Effective mass along ∇z from the ground state's density, in a rhombohedral lattice with space group R3m

In the infinite continuum, H = −∇² + (∇²√ρ)/√ρ has ground state √ρ, where

ρ = 1 − 0.08 C₁ + 0.15 C₂
C₁ = sin(x + z) − sin(y − z) − sin(x − y − z)
C₂ = sin(x − 2z) − sin(y + 2z) − sin(x − y + 2z)

The coordinates are the phases of the reciprocal basis vectors, in which ∇² = ∂x² + ∂x∂y + ∂y² + 0.25∂z². For small k along ∇z the lowest band is φ|k|². Bound φ = m/m*, which is also a mean-field condensate's superfluid fraction at this density.

Bounds are rounded outwards (lower ones down, upper ones up). Percentages come from the printed numbers.

For periodic u, the state √ρ exp(iκ(z + u)) has energy κ²J, where J = ⟨ρ|∇(z + u)|²⟩ is a mean over the cell. The best u is exact to order κ², so φ = min J/0.25. Subdividing the cell proves 0.37 ≤ ρ ≤ 1.63, so φ ≥ 0.37. By Cauchy–Schwarz, any conserved current also gives a lower bound. A uniform one gives φ ≥ 1/⟨1/ρ⟩ ≥ 0.95, and straight streamlines (Leggett) the mean of each line's harmonic mean, φ ≥ 0.95. At fixed z, ρ averages to 1, so no u(z) improves on φ ≤ 1.

Any u has a residual r = ∇·ρ∇(z + u), and correcting it would lower J by exactly ⟨r (−∇·ρ∇)⁻¹ r⟩. Replacing ρ there by its extremes puts the minimum between J − R/0.37 and J − R/1.63, where R = ⟨r (−∇²)⁻¹ r⟩. These ten waves are needed, with −∇²f = tf:

wave | t | mean square
f₁ = cos(x + z) + cos(y − z) + cos(x − y − z) | 1.25 | 3/2
f₂ = cos(x − 2z) + cos(y + 2z) + cos(x − y + 2z) | 2 | 3/2
f₃ = sin(x + z) − sin(y − z) − sin(x − y − z) | 1.25 | 3/2
f₄ = sin(x − 2z) − sin(y + 2z) − sin(x − y + 2z) | 2 | 3/2
f₅ = sin 3z | 2.25 | 1/2
f₆ = sin(2x − z) − sin(2y + z) − sin(2x − 2y + z) | 4.25 | 3/2
f₇ = sin(2x + 2z) − sin(2y − 2z) − sin(2x − 2y − 2z) | 5 | 3/2
f₈ = sin(x + 4z) − sin(y − 4z) − sin(x − y − 4z) | 5 | 3/2
f₉ = [cos(2x − y) + cos(x − 2y) + cos(x + y)] sin 3z | 5.25 | 3/4
f₁₀ = sin(2x − 4z) − sin(2y + 4z) − sin(2x − 2y + 4z) | 8 | 3/2

∇z·∇C₁ = 0.25 f₁ and ∇z·∇C₂ = −0.5 f₂. So u = 0 has r = −0.02 f₁ − 0.075 f₂ and R = 0.02²×(3/2)/1.25 + 0.075²×(3/2)/2 ≈ 0.004699, giving 0.949 ≤ φ ≤ 0.989, which gains nothing from below. Next vary u in f₁ and f₂.

−∇·(C₁∇f₁) = −f₄ + (5/4) f₇
−∇·(C₂∇f₁) = −(1/4) f₃ − (9/8) f₅ + (7/8) f₆ − (9/4) f₉
−∇·(C₁∇f₂) = −f₃ + (9/4) f₅ + (5/4) f₆ + 3 f₉
−∇·(C₂∇f₂) = −(5/2) f₈ + 2 f₁₀

With coefficients c₁ and c₂, J = 0.25 + 0.06 c₁ + 0.225 c₂ + 1.875 c₁² + 3 c₂². Near its minimum, u = −0.016 f₁ − 0.037 f₂ has J ≈ 0.24530 and
r = −0.001 f₂ + 0.00236 f₃ + 0.00128 f₄ − 0.00936 f₅ − 0.0016 f₆ − 0.0016 f₇ − 0.013875 f₈ − 0.01428 f₉ + 0.0111 f₁₀.
Then R ≈ 0.000140 (its largest parts being 41% from f₈, 21% from f₉ and 17% from f₁₀), so 0.9796 ≤ φ ≤ 0.9809. The best u has the symmetry of ∇z·∇ρ, and all such waves up to a cutoff give:

symmetrized waves in u | J/0.25 ≤ | φ ≥ | φ ≤ | width/(1 − φ) | time
4 with t ≤ 2 | 0.9812 | 0.9797 | 0.9809 | 6.2% | 8 ms
13 with t ≤ 5 | 0.98084 | 0.98019 | 0.98070 | 2.6% | 1 ms
31 with t ≤ 11 | 0.980582 | 0.980547 | 0.980574 | 0.14% | 6 ms
74 with t ≤ 20 | 0.98056665 | 0.98056571 | 0.98056644 | 0.0038% | 8 ms
165 with t ≤ 37.25 | 0.98056621 | 0.98056618 | 0.98056621 | 0.00015% | 11 ms

So 1.01981894 ≤ m*/m ≤ 1.01981898. Second order in ρ − 1 gives 1 − 0.004699/0.25, which is provably too high, by about 3.3% of 1 − φ. Along ∇x, φ lies in [0.9873, 0.9874], so that direction is lighter.

Changing the modulation gives:

ρ | second order | certified φ
1 − 0.04 C₁ + 0.075 C₂ | 0.9953 | [0.9952, 0.9953]
1 + 0.15 C₂ | 0.9831 | [0.9827, 0.9828]
1 − 0.08 C₁ | 0.9981 | [0.9980, 0.9981]